An electron in a hard sphere with a cubic field and a magnetic field

In atomic units and without spin, H = ½(p + A)² − 10(x⁴ + y⁴ + z⁴ − 3x²y² − 3y²z² − 3z²x²), with A = 5(−y, x, 0), in the continuum ball r < 1, with ψ = 0 at its wall. Enclose E, the lowest level with L_z ≡ 2 mod 4 and odd parity in z. Levels are counted within that sector.

Bounds are rounded outwards (lower ones and floors down, upper ones up). Gaps come from the printed numbers.

Split off U = −10(x⁴ + y⁴ + z⁴ − 3x²y² − 3y²z² − 3z²x²) + 12.5(x² + y²), which is at least −10 in the ball. The rest, including 5L_z, separates, and local energies bound its first levels:
level | orbital (m) | at least | with U = −10
1 | 4f (−2) | 14.41 | 4.41
2 | 6h (−2) | 33.76 | 23.76
3 | 4f (2) | 34.41 | 24.41
4 | 8k (−6) | 37.94 | 27.94
5 | 5f (−2) | 44.25 | 34.25
6 | 6h (2) | 53.76 | 43.76

Try f = r³(1 − r)Y(3, −2), where Y(ℓ, m) are normalized spherical harmonics with Condon–Shortley signs.
  (x⁴ + y⁴ + z⁴ − 3x²y² − 3y²z² − 3z²x²)Y(3, −2) = r⁴[(5/33)Y(3, 2) − (7/33)Y(3, −2) − (10√11/429)Y(5, 2) − (10√11/429)Y(5, −2) + (0.014274)Y(7, 2) + (0.19984)Y(7, −2) + (5√858/858)Y(7, −6)], and ⟨r⁴⟩ = 33/91.
  (x² + y²)Y(3, −2) = r²[(2/3)Y(3, −2) − (2√11/33)Y(5, −2)], and ⟨r²⟩ = 15/26.
With ⟨½p²⟩ = 55/2, E ≤ 27.5 − 10 + 10/13 + 125/26 ≤ 23.08, and the variance is 428.8. Temple's bound E ≥ ⟨H⟩ − variance/(ρ − ⟨H⟩) needs a floor ρ under level 2 but above ⟨H⟩, and 23.76 is one.

To raise it, replace U by sU − 10(1 − s), so that every level rises with s. A floor ρ for one level then stays valid at larger s. There, each negative root of (H − ρ)v = μ(H − ρ)²v in a basis gives a floor ρ + 1/μ for one of the levels below (Lehmann). With 200 polynomials, and each s chosen beforehand from their Ritz values:
s | floor used | new floors, from level 1 | seconds, given the matrices
0.65 | 43.76 for level 6 | 13.84, 32.76, 33.86, 38.66, 43.25 | 0.01
0.9 | 43.25 for level 5 | 17.42, 36.18, 37.46, 42.76 | 0.01
1 | 42.76 for level 4 | 18.85, 37.54, 38.89 | 0.009
With ρ = 37.54 as the floor for level 2, the single function f gives E ≥ 23.077 − 428.8/14.46 ≥ −7. Two orthogonal functions, each normalized, do better:
function | row of H | row of H² | coefficient
r³(1 − r)Y(3, −2) | 23.0769, 13.2792 | 961.385, 2141.236 | 15
r³(1 − r)(r − 3/4)Y(3, −2) | 13.2792, 62.0196 | 2141.236, 8131.161 | −4
That mixture has ⟨H⟩ ≈ 4591.1121/241 ≈ 19.0503, ⟨H²⟩ ≈ 89461.881/241 ≈ 371.211 and variance 8.30, so 18.60 ≤ E ≤ 19.06.

Lehmann's lower bound is Temple's for the best mixture. Here it and Ritz's upper bound use polynomials in r, x, y and z that vanish at the wall, and Δ ≈ 18.7 is the distance to level 2.
degree | functions | Lehmann from 23.76 | Lehmann from 37.54 | Ritz | gap/Δ | seconds, given the matrices
4 | 2 | −590 | −7 | 24 | 1.7 | 0.003
5 | 4 | 17.3 | 18.61 | 18.98 | 0.020 | 0.002
6 | 8 | 18.12 | 18.74 | 18.92 | 0.0096 | 0.003
7 | 12 | 18.67 | 18.829 | 18.875 | 0.0025 | 0.003
8 | 20 | 18.74 | 18.841 | 18.861 | 0.0011 | 0.003
10 | 40 | 18.8511 | 18.85231 | 18.85247 | 8.6e-6 | 0.004
12 | 70 | 18.85227 | 18.852381 | 18.852418 | 2.0e-6 | 0.005
14 | 112 | 18.85241202 | 18.85241262 | 18.85241283 | 1.1e-8 | 0.008

The best function has ⟨x⁴ + y⁴ + z⁴ − 3x²y² − 3y²z² − 3z²x²⟩ ≈ −0.0493 (f has −0.0769) and ⟨x² + y²⟩ ≈ 0.301 (f has 0.385), and its largest weights are 0.9960 on Y(3, −2), 0.0030 on Y(5, −2), 3.5e-4 on Y(7, −6), 3.4e-4 on Y(3, 2) and 2.6e-4 on Y(7, −2) (uncertified).

Scaling the applied fields:
factor | steps in s | level 2's floor before | after | lower | upper
0.1 | 1 | 24.41 | 25.51 | 23.5114 | 23.5115
0.3 | 1 | 24.41 | 27.94 | 21.9439 | 21.9440
0.7 | 1 | 24.41 | 33.75 | 19.7438 | 19.7439
1 | 3 | 23.76 | 37.54 | 18.8524 | 18.8525
1.3 | 4 | 15.94 | 36.97 | 18.5248 | 18.5249